Sums of squares for the Ising chain with a Dzyaloshinskii–Moriya term

Each site n ∈ ℤ has a spin ½, with Pauli matrices Xₙ, Yₙ, Zₙ, and

H = Σₙ [−XₙXₙ₊₁ + 2 ZₙXₙ₊₁ − 2 XₙZₙ₊₁ − Zₙ].

Bound the ground-state energy per site, e, by writing H as a constant plus squares.

Bounds are rounded outwards (lower ones down, upper ones up). Gaps come from the printed numbers.

Term by term, e ≥ −6. Anticommuting terms do better, with a term shared among its translates where that helps: (−X₁X₂ + 2Z₁X₂ − Z₂)² = 6 and (−X₁Z₂ − X₂Z₃)² = 2, so e ≥ −√6 − √2 ≥ −3.864.

A square A†A has a nonnegative mean, and a Pauli string's lies in [−1, 1]. Write ≃ for equality once summed over translates.
A = 2 − 2X₂ − 9Z₂ − 5X₃ + 3Z₃ − 6iZ₁Y₂ has A†A = 159 − 8X₂ − 36Z₂ − 20X₃ + 12Z₃ + 108Z₁X₂ − 24Z₁Z₂ + 20X₂X₃ − 12X₂Z₃ + 90Z₂X₃ − 54Z₂Z₃ ≃ 159 − 28X₁ − 24Z₁ + 20X₁X₂ − 12X₁Z₂ + 198Z₁X₂ − 78Z₁Z₂.
B = 5 + 8X₁ − 2Z₁ − 5X₂ − 11Z₂ + 5iY₂X₃ + 6iY₂Z₃ has B†B = 300 + 80X₁ − 20Z₁ − 50X₂ − 110Z₂ − 80X₁X₂ − 176X₁Z₂ + 20Z₁X₂ + 44Z₁Z₂ − 110X₂X₃ − 132X₂Z₃ + 50Z₂X₃ + 60Z₂Z₃ ≃ 300 + 30X₁ − 130Z₁ − 190X₁X₂ − 308X₁Z₂ + 70Z₁X₂ + 104Z₁Z₂.
The summand of H is then ≃ 0.00794 A†A + 0.0061 B†B − 3.09246 + 0.03932 X₁ − 0.01644 Z₁ + 0.0002 X₁X₂ − 0.02592 X₁Z₂ + 0.00088 Z₁X₂ − 0.01508 Z₁Z₂, so e ≥ −3.1903, after subtracting the sizes of the leftover strings.

A better choice:
C = 1 + 4X₂ + 8Z₂ + 5X₃ − 4Z₃ + 7iZ₁Y₂ − 2X₂X₃ − 2X₂Z₃ has C†C = 179 + 4X₂ + 16Z₂ − 6X₃ − 24Z₃ + 112Z₁X₂ − 56Z₁Z₂ + 36X₂X₃ − 36X₂Z₃ + 80Z₂X₃ − 64Z₂Z₃ + 28Z₁Z₂X₃ + 28Z₁Z₂Z₃ ≃ 179 − 2X₁ − 8Z₁ + 36X₁X₂ − 36X₁Z₂ + 192Z₁X₂ − 120Z₁Z₂ + 28Z₁Z₂X₃ + 28Z₁Z₂Z₃.
D = 4 + 7X₁ − 2Z₁ − 5X₂ − 9Z₂ + 2Z₁X₂ + 4iY₂X₃ + 5iY₂Z₃ has D†D = 220 + 56X₁ − 36Z₁ − 48X₂ − 72Z₂ − 70X₁X₂ − 126X₁Z₂ + 36Z₁X₂ + 36Z₁Z₂ − 72X₂X₃ − 90X₂Z₃ + 40Z₂X₃ + 50Z₂Z₃ − 16Z₁Z₂X₃ − 20Z₁Z₂Z₃ ≃ 220 + 8X₁ − 108Z₁ − 142X₁X₂ − 216X₁Z₂ + 76Z₁X₂ + 86Z₁Z₂ − 16Z₁Z₂X₃ − 20Z₁Z₂Z₃.
E = 1 + X₁ − 3Z₁ − 4X₂ + Z₁X₂ + 2iY₂X₃ − iY₂Z₃ has E†E = 33 + 2X₁ − 14Z₁ − 14X₂ − 8X₁X₂ + 26Z₁X₂ + 16Z₂X₃ − 8Z₂Z₃ − 4Z₁Z₂X₃ + 2Z₁Z₂Z₃ ≃ 33 − 12X₁ − 14Z₁ − 8X₁X₂ + 42Z₁X₂ − 8Z₁Z₂ − 4Z₁Z₂X₃ + 2Z₁Z₂Z₃.
The summand of H is then ≃ 0.00561 C†C + 0.00825 D†D + 0.0046 E†E − 2.97099 + 0.00042 X₁ + 0.00028 Z₁ + 0.00634 X₁X₂ − 0.01604 X₁Z₂ + 0.10268 Z₁X₂ + 0.0005 Z₁Z₂ − 0.00668 Z₁Z₂X₃ − 0.00128 Z₁Z₂Z₃, so e ≥ −3.10521, after subtracting the sizes of the leftover strings.

Matrix-product states of bond dimension χ give e ≤ −2.570 (χ = 2), −2.660 (χ = 4), −2.680 (χ = 8) and −2.682 (χ = 16 to 32). From its unrounded means, the best has ⟨C†C⟩ = 23, ⟨D†D⟩ = 25.6 and ⟨E†E⟩ = 3.9. With their weights these contribute 0.129 + 0.211 + 0.018 = 0.358 to its excess of about 0.423 over −3.10521, and the leftover strings the rest. The best product state found has −2.136, which puts the correlation energy at about 0.546. Gaps to −2.682 below are fractions of that.

A semidefinite program finds the best squares built from all strings, of limited length, in a window of sites, with leftover terms of H bounded by their size:

most factors | most sites spanned | window | strings | e ≥ | gap | time
1 | 1 | 4 | 13 | −4.185 | 275% | 0.02 s
1 | 1 | 12 | 37 | −4.185 | 275% | 0.04 s
2 | 2 | 4 | 40 | −2.946 | 48% | 0.04 s
2 | 2 | 10 | 112 | −2.780 | 18% | 0.5 s
2 | 3 | 6 | 100 | −2.803 | 22% | 0.3 s
3 | 3 | 4 | 112 | −2.944 | 48% | 0.2 s
3 | 3 | 6 | 208 | −2.788 | 19% | 3 s
2 | 3 | 10 | 184 | −2.745 | 12% | 3 s

So −2.745 ≤ e ≤ −2.682. The lower bound comes from the row (2, 3, 10), by a separate certificate that is not printed. The row (2, 2, 10) falls from −2.780 to −2.847 when the squares may not use Yₙ anywhere, −2.825 without ZₙZₙ₊₁, −2.817 without XₙXₙ₊₁, −2.815 without Xₙ, −2.798 without Zₙ, −2.790 without YₙXₙ₊₁, −2.790 without XₙYₙ₊₁ and −2.784 without ZₙYₙ₊₁. Other strings, which it uses no more than these, were not tested.

uncertified mean | best row's optimum | trial state
XₙXₙ₊₁ | 0.181 | 0.162
ZₙXₙ₊₁ | −0.615 | −0.602
XₙZₙ₊₁ | 0.615 | 0.602
Zₙ | 0.102 | 0.114
Xₙ | 0.000 | 0.000
ZₙZₙ₊₁ | 0.161 | 0.174
ZₙZₙ₊₁Xₙ₊₂ | −0.100 | −0.106
ZₙZₙ₊₁Zₙ₊₂ | −0.008 | −0.0004